Ground-state bootstrap of a Kerr oscillator and one linear mode with two-photon driving

Bosonic modes a and b have, with no cut-off on the number of quanta,
  H = a†²a² − a†a − 3(a†² + a²) + 4b†b + 0.5(a†b† + ab).
Bound its lowest eigenvalue E₀ on both sides.

Bounds, including derived ones, are rounded outwards (lower ones down, upper ones up). Widths and growth factors come from the printed numbers, and keep two significant digits.

Means are taken in a ground state, averaged over (a, b) → (−a, −b) and complex conjugation, so they are real. The equations of motion are
  [a, H] = 2a†a² − 6a† − a + 0.5b†
  [b, H] = 0.5a† + 4b
Stationarity, ⟨[O, H]⟩ = 0, gives
  O = a²: 4⟨a†a³⟩ − 12⟨a†a⟩ + ⟨b†a⟩ − 6 = 0
  O = a†b: −2⟨a†b†a²⟩ + 0.5⟨a²⟩ + 6⟨ab⟩ + 5⟨b†a⟩ − 0.5⟨b²⟩ = 0
  O = ab: 2⟨a†a²b⟩ + 0.5⟨a†a⟩ + 3⟨ab⟩ − 6⟨b†a⟩ + 0.5⟨b†b⟩ + 0.5 = 0
  O = b²: ⟨b†a⟩ + 8⟨b²⟩ = 0
No operator lowers the ground energy, so ⟨O†[H, O]⟩ ≥ 0:
  O = a: −2⟨a†²a²⟩ + 6⟨a²⟩ + ⟨a†a⟩ − 0.5⟨ab⟩ ≥ 0
  O = a†: 2⟨a†²a²⟩ − 6⟨a²⟩ + 3⟨a†a⟩ + 0.5⟨ab⟩ − 1 ≥ 0
  O = b: −0.5⟨ab⟩ − 4⟨b†b⟩ ≥ 0
  O = b†: 0.5⟨ab⟩ + 4⟨b†b⟩ + 4 ≥ 0
  O = a†a: 12⟨a²⟩ − 0.5⟨ab⟩ ≥ 0
  O = a†b: 2⟨a†²b†a²b⟩ − 0.5⟨a†a²b⟩ − 6⟨b†a²b⟩ − ⟨a†b†ab⟩ + 0.5⟨b†ab²⟩ − ⟨ab⟩ − 5⟨b†b⟩ ≥ 0

For a short certificate, H equals −12.65 + Σ v†Gv, where the positive pivots of G's Gaussian elimination show that it is a sum of squares:
  v = (a², a†a, a†², 1), G = [0.78124, 0.07403, 0, −3.015; 0.07403, 0.1885, −0.07403, −0.686125; 0, −0.07403, 0.03026, 0.16306; −3.015, −0.686125, 0.16306, 12.52677], pivots ≈ 0.78, 0.18, 6.2×10⁻⁵, 0.0064
    v†Gv = a†²a² − 3(a†² + a²) − 1.06271a†a + 12.58729
  v = (b, a†), G = [4, 0.5; 0.5, 0.06271], pivots ≈ 4.0, 2.1×10⁻⁴
    v†Gv = 0.06271a†a + 0.5(a†b† + ab) + 4b†b + 0.06271
So E₀ ≥ −12.65.

By themselves, squares O†O with O above weight 2 add nothing, since their leading terms can't cancel. They count in the rows that impose both ⟨O†O⟩ ≥ 0 and ⟨O†[H, O]⟩ ≥ 0. The weights are 1 for a and 2 for b. The table has the least and greatest ⟨H⟩ that the constraints allow, for all O up to a weight, from exactly checked semidefinite duals. The width between them is relative to 0.0432, the best upper bound's gain over the best coherent state, whose energy is about −12.4697.

constraints | free moments | lower | upper | width | seconds
squares only | 9 | −12.6416 | none | — | 0.02
both, weight 2 | 9 | −12.6416 | −5.5607 | 160 | 0.06
both, weight 3 | 20 | −12.5242 | −12.4954 | 0.67 | 0.1
both, weight 4 | 35 | −12.512998 | −12.5102 | 0.065 | 0.3
both, weight 5 | 58 | −12.51291904 | −12.5104 | 0.058 | 1
both, weight 6 | 86 | −12.5129188739 | −12.5129155 | 7.8×10⁻⁵ | 6
both, weight 7 | 125 | −12.5129188739 | −12.5129188737 | 4.6×10⁻⁹ | 34

A trial state with 30 oscillator states a mode gives E₀ ≤ −12.5129188737. With constraints left out at weight 6, and a looser tolerance that alone can cost up to 5×10⁻¹⁰, each bound's distance from the opposite end of the best interval, [−12.5129188739, −12.5129188737], grows by the factor in brackets:

restriction | lower | upper
O above weight 2 only annihilates | −12.5478 (×1.7×10⁸) | −12.4637 (×15000)
O above weight 2 has at most one creation operator | −12.5129228 (×20000) | −12.5104 (×750)
no O above weight 2 mixes modes | −12.5150 (×1.0×10⁷) | −12.5092 (×1100)
⟨O†[H, O]⟩ ≥ 0 only to weight 5, stationarity kept | −12.5129188746 (×4.5) | −12.5115 (×420)
⟨O†O⟩ only to weight 5 | −12.5129188742 (×2.5) | −12.5114 (×450)

With ⟨H⟩ at most the trial state's energy, the constraints bound other means, beside uncertified values.

mean of | certified at weight 6 | an optimum with squares only
a†a | [3.57255, 3.57256] | 3.64
b†b | [0.05667, 0.05668] | 0.073
a†²a² | [12.44440, 12.44441] | 12.37
a†² + a² | [7.04491, 7.04492] | 7.03
a†b + b†a | [−0.88850, −0.88849] | −0.88
a†b† + ab | [−0.95348, −0.95347] | −1.16
a†b†ab | [0.22891, 0.22892] | not fixed

The best coherent state, rounded to a = 1.9 and b = −0.2, gives E₀ ≤ −12.4579. The ratio ⟨a†²a²⟩/⟨a†a⟩² is in [0.9750, 0.9751], so the number distribution is narrower than Poisson's. The covariance of a†a and b†b is positive, in [0.02641, 0.02647].